Temple and Lehmann bounds for a linear potential with an exponential centre in the s wave

In the continuum in three dimensions, H = −∇² + V(r) (ħ = 1, mass ½), with V(r) = r + 8e^(−3r). Bound the lowest level E with ℓ = 0, using N-term polynomials in r times r e^(−0.8r) or in r² times r e^(−0.2r²) as reduced radial functions. Errors are relative to the kinetic energy.

Bounds are rounded outwards (lower ones down, upper ones up), and Temple's parameter ρ is rounded down. Errors and the gap come from the printed numbers.

Temple's bound, E ≥ ⟨H⟩ − σ²/(ρ − ⟨H⟩) with σ² = ⟨H²⟩ − ⟨H⟩², follows from (H − E)(H − ρ) ≥ 0. It needs a ρ above ⟨H⟩ and no higher than the rest of this sector's spectrum. Interval arithmetic shows V ≥ 7.765 − 6.75 sech²(0.2r). That Pöschl–Teller potential, a constant plus α²s(s − 1)/sinh²(αr) − α²b(b + 1) sech²(αr) with α = 0.2, s = 1 and b = 12.5, adds −α²(b − s − 2n)² to that constant for n nodes. It therefore has its second level at 7.765 − (0.2·9.5)² ≈ 4.155, so take ρ = 4.155. For reference, node counting gives 2.601023 < E < 2.601024, with a kinetic energy near 0.624. The tables give the N-term Ritz upper bound, that state's variance and Temple bound, and Lehmann's lower bound. Brackets give errors from the middle of the node count's interval.

For u = r e^(−0.8r), Hu/u = 1.6/r − 0.64 + r + 8e^(−3r). ⟨1/r⟩ = 4/5 = 0.8, ⟨r⟩ = 15/8 = 1.875 and ⟨e^(−3r)⟩ = 512/12167 ≈ 0.0420810, so ⟨H⟩ ≈ 2.85165. The square is 2.56/r² − 2.048/r + 3.6096 − 1.28r + r² + 25.6e^(−3r)/r − 10.24e^(−3r) + 16r e^(−3r) + 64e^(−6r), so ⟨H²⟩ ≈ 3.2768 − 1.6384 + 3.6096 − 2.4000 + 4.6875 + 2.4777 − 0.4309 + 0.4391 + 0.5972 ≈ 10.6186 and σ² ≈ 2.4867. Temple subtracts 2.4867/1.3034 ≈ 1.908.
With u normalized and ru added, the matrices of 1, H and H² are S ≈ [[1, 1.875], [1.875, 4.6875]], H ≈ [[2.85165, 5.30705], [5.30705, 15.8394]] and G ≈ [[10.6186, 14.7723], [14.7723, 60.9549]]. From the unrounded entries, Ritz's equation is λ² − 7.94027λ + 14.5096 ≈ 0. Lehmann's bound, the best Temple bound in the span, is the root below ρ of det(G − ρH − λ(H − ρS)), here λ² − 17.7564λ + 32.9245 ≈ 0.
N | Ritz | its σ² | its Temple bound | Lehmann
1 | 2.852 (40%) | 2.49 | 0.94 (266%) | 0.94 (266%)
2 | 2.852 (40%) | 2.34 | 1.05 (249%) | 2.103 (80%)
3 | 2.684 (13%) | 0.406 | 2.407 (31%) | 2.510 (15%)
4 | 2.617 (2.6%) | 0.387 | 2.365 (38%) | 2.523 (13%)
6 | 2.6102 (1.5%) | 0.367 | 2.372 (37%) | 2.582 (3.0%)
8 | 2.60176 (0.12%) | 0.0121 | 2.5939 (1.1%) | 2.5991 (0.31%)
At N = 8 (50 ms), the Ritz state's innermost 1% of probability carries 42% of σ², and its outermost 1% carries 45%. The node count's ρ = 4.28 would take Lehmann's bound to 2.60073 (0.047%).

For u = r e^(−0.2r²), Hu/u = 1.2 + r − 0.16r² + 8e^(−3r). ⟨r⟩ = √10/√π ≈ 1.784124, ⟨r²⟩ = 15/4 = 3.75 and ⟨e^(−3r)⟩ ≈ 0.02827762, so ⟨H⟩ ≈ 2.610345. The square is 1.44 + 2.4r + 0.616r² − 0.32r³ + 0.0256r⁴ + 19.2e^(−3r) + 16r e^(−3r) − 2.56r²e^(−3r) + 64e^(−6r), so ⟨H²⟩ ≈ 1.440000 + 4.281898 + 2.310000 − 2.854599 + 0.600000 + 0.542930 + 0.356622 − 0.057492 + 0.299476 ≈ 6.918835 and σ² ≈ 0.10493. Temple subtracts 0.10493/1.5447 ≈ 0.06793.
Adding r²u gives S ≈ [[1, 3.75], [3.75, 23.4375]], H ≈ [[2.61035, 9.85028], [9.85028, 77.5232]] and G ≈ [[6.91884, 26.0388], [26.0388, 272.976]]. From the unrounded entries, Ritz's equation is λ² − 6.914780λ + 11.23566 ≈ 0. Lehmann's is λ² − 7.737286λ + 13.25435 ≈ 0.
N | Ritz | its σ² | its Temple bound | Lehmann
1 | 2.6104 (1.5%) | 0.105 | 2.542 (9.5%) | 2.542 (9.5%)
2 | 2.6102 (1.5%) | 0.107 | 2.540 (9.8%) | 2.560 (6.6%)
3 | 2.6098 (1.4%) | 0.1033 | 2.542 (9.5%) | 2.560 (6.6%)
4 | 2.6078 (1.1%) | 0.0890 | 2.550 (8.2%) | 2.568 (5.3%)
6 | 2.6047 (0.59%) | 0.0617 | 2.564 (5.9%) | 2.575 (4.2%)
8 | 2.6031 (0.33%) | 0.0425 | 2.575 (4.2%) | 2.581 (3.2%)
At N = 8 (1.4 s), the Ritz state's innermost 1% of probability carries 62% of σ², and its outermost 1% carries 5%.

With ρ = 4.155, the tables give at best 2.5991 ≤ E ≤ 2.60176, a gap of 0.43%.